Casimir bounds for Mn₁₀ as a ring of 10

All 10 sites are Mn³⁺ (s = 2). H = Σ J Sᵢ·Sⱼ over 10 bonds (model values, cm⁻¹):
J = 10 on 3–4, 9–10
J = 4 on 1–10, 2–3, 5–6, 6–7, 7–8
J = −4 on 1–2, 4–5, 8–9
Bound E₀, the lowest of its 9,765,625 energies, by splitting H into solvable pieces.

Bounds are rounded outwards (lower ones down, upper ones up). Gaps, the slack and its shares come from the printed numbers.

If H is a sum of pieces, E₀ is at least the sum of their lowest eigenvalues. S(A) sums the spins on the sites A, so S(A)² = Σ s(s+1) + 2Σ Sᵢ·Sⱼ. Two such spins of sizes a and b, coupled to c (written a ⊗ b → c), have S(A)·S(B) = [c(c+1) − a(a+1) − b(b+1)]/2. Images are under (1 2)(3 10)(4 9)(5 8)(6 7).

Minimizing each bond, E₀ ≥ −3×4×2×2 − 5×4×2×(2 + 1) − 2×10×2×(2 + 1) = −288. That would need S₃·S(2,4) = −2×6 = −12, below its minimum −10.

A star is a site with some of its neighbours. A linear program shares the couplings among stars:
  4 S₃·S(2,4) ≥ −4×2×(4 + 1) = −40; likewise S₁₀·S(1,9)
  2 S₆·S(5,7) ≥ −2×2×(4 + 1) = −20; likewise S₇·S(6,8)
  −4 S₁·S₂ ≥ −4×2×2 = −16
  6 S₃·S₄ ≥ −6×2×(2 + 1) = −36; likewise S₉·S₁₀
  −4 S₄·S₅ ≥ −4×2×2 = −16; likewise S₈·S₉
  2 S₅·S₆ ≥ −2×2×(2 + 1) = −12; likewise S₇·S₈
Pairs in several pieces get their full J: 6 + 4 = 10 on 3–4; 2×2 = 4 on 5–6, 6–7 (and pairs equivalent by symmetry). So E₀ ≥ −2×40 − 2×20 − 16 − 2×36 − 2×16 − 2×12 = −264.

Any state's mean energy bounds E₀ from above. A collinear state with 3, 6, 8, 9 down frustrates 1–10 and gives −2×40 − 7×16 + 16 = −176. In a coupled state Sᵢ acts as gᵢS(A) (projection theorem), with g = 1 at first. Joining A to B adds the energy K times the product S(A)·S(B), where K = Σ J gᵢgⱼ over the bonds between them:
  Align S(1,9) to 4: g = 1/2.
  Align S(2,4) to 4: g = 1/2.
  Align S(6,8) to 4: g = 1/2.
  S(6,8) with S₇, 4 ⊗ 2 → 2: product (6 − 20 − 6)/2 = −10, K = 2×4×(1/2) = 4, energy −40; g scales by (20 − 10)/6 = 5/3 and −2/3.
  S(1,9) with S₁₀, 4 ⊗ 2 → 2: product (6 − 20 − 6)/2 = −10, K = 4×(1/2) + 10×(1/2) = 7, energy −70; g scales by (20 − 10)/6 = 5/3 and −2/3.
  S₅ with S(6,7,8), 2 ⊗ 2 → 1: product (2 − 6 − 6)/2 = −5, K = 4×(5/6) = 10/3, energy −50/3; g scales by 1/2 and 1/2.
  S(2,4) with S₃, 4 ⊗ 2 → 2: product (6 − 20 − 6)/2 = −10, K = 4×(1/2) + 10×(1/2) = 7, energy −70; g scales by (20 − 10)/6 = 5/3 and −2/3.
  S(1,9,10) with S(2,3,4), 2 ⊗ 2 → 4: product (20 − 6 − 6)/2 = 4, K = −4×(5/6)×(5/6) = −25/9, energy −100/9; g scales by 1/2 and 1/2.
  S(1,2,3,4,9,10) with S(5,6,7,8), 4 ⊗ 1 → 5: product (30 − 20 − 2)/2 = 4, K = −4×(5/12)×(1/2) − 4×(5/12)×(5/12) = −55/36, energy −55/9.
So E₀ ≤ −40 − 2×70 − 50/3 − 100/9 − 55/9 = −1925/9, with S = 5.

method | certified E₀ | relative gap to −235.34
10 bonds | ≥ −288.00 | 22%
+ 10 stars | ≥ −264.00 | 12%
+ mixtures of S(A)², S(B)², S(A)·S(B) (2 s) | ≥ −254.71 | 8.2%
SDP, ⟨O†O⟩ ≥ 0 for O linear in the spins (25 moments, <0.1 s) | ≥ −298.68 | 27%
SDP, O quadratic (560 moments, 0.5 s) | ≥ −237.21 | 0.79%
collinear | ≤ −176.00 | 25%
coupled | ≤ −213.88 | 9.1%
matrix-product state (80 multiplets kept, S = 5, 2 s) | ≤ −235.34 | 0

Uncertified ⟨Sᵢ·Sⱼ⟩, averaged over images, in the matrix-product state (coupled state in brackets): 3.63 (2.78) on 1–2, −4.06 (−5.00) on 1–10, −5.32 (−5.00) on 3–4, 3.19 (0.76) on 4–5, −4.84 (−4.58) on 5–6, −4.40 (−5.00) on 6–7. The last split's slack, −235.34 + 264 = 28.66, divides among its pieces by how far their means in that state (from unrounded correlations) exceed their minima:
piece | mean | minimum | share with images
6 S₃·S₄ | −31.95 | −36 | 28%
−4 S₄·S₅ | −12.74 | −16 | 23%
4 S₃·S(2,4) | −37.54 | −40 | 17%
2 S₅·S₆ | −9.7 | −12 | 16%
2 S₆·S(5,7) | −18.5 | −20 | 10%
−4 S₁·S₂ | −14.5 | −16 | 5%
Rounding makes the shares total 99%.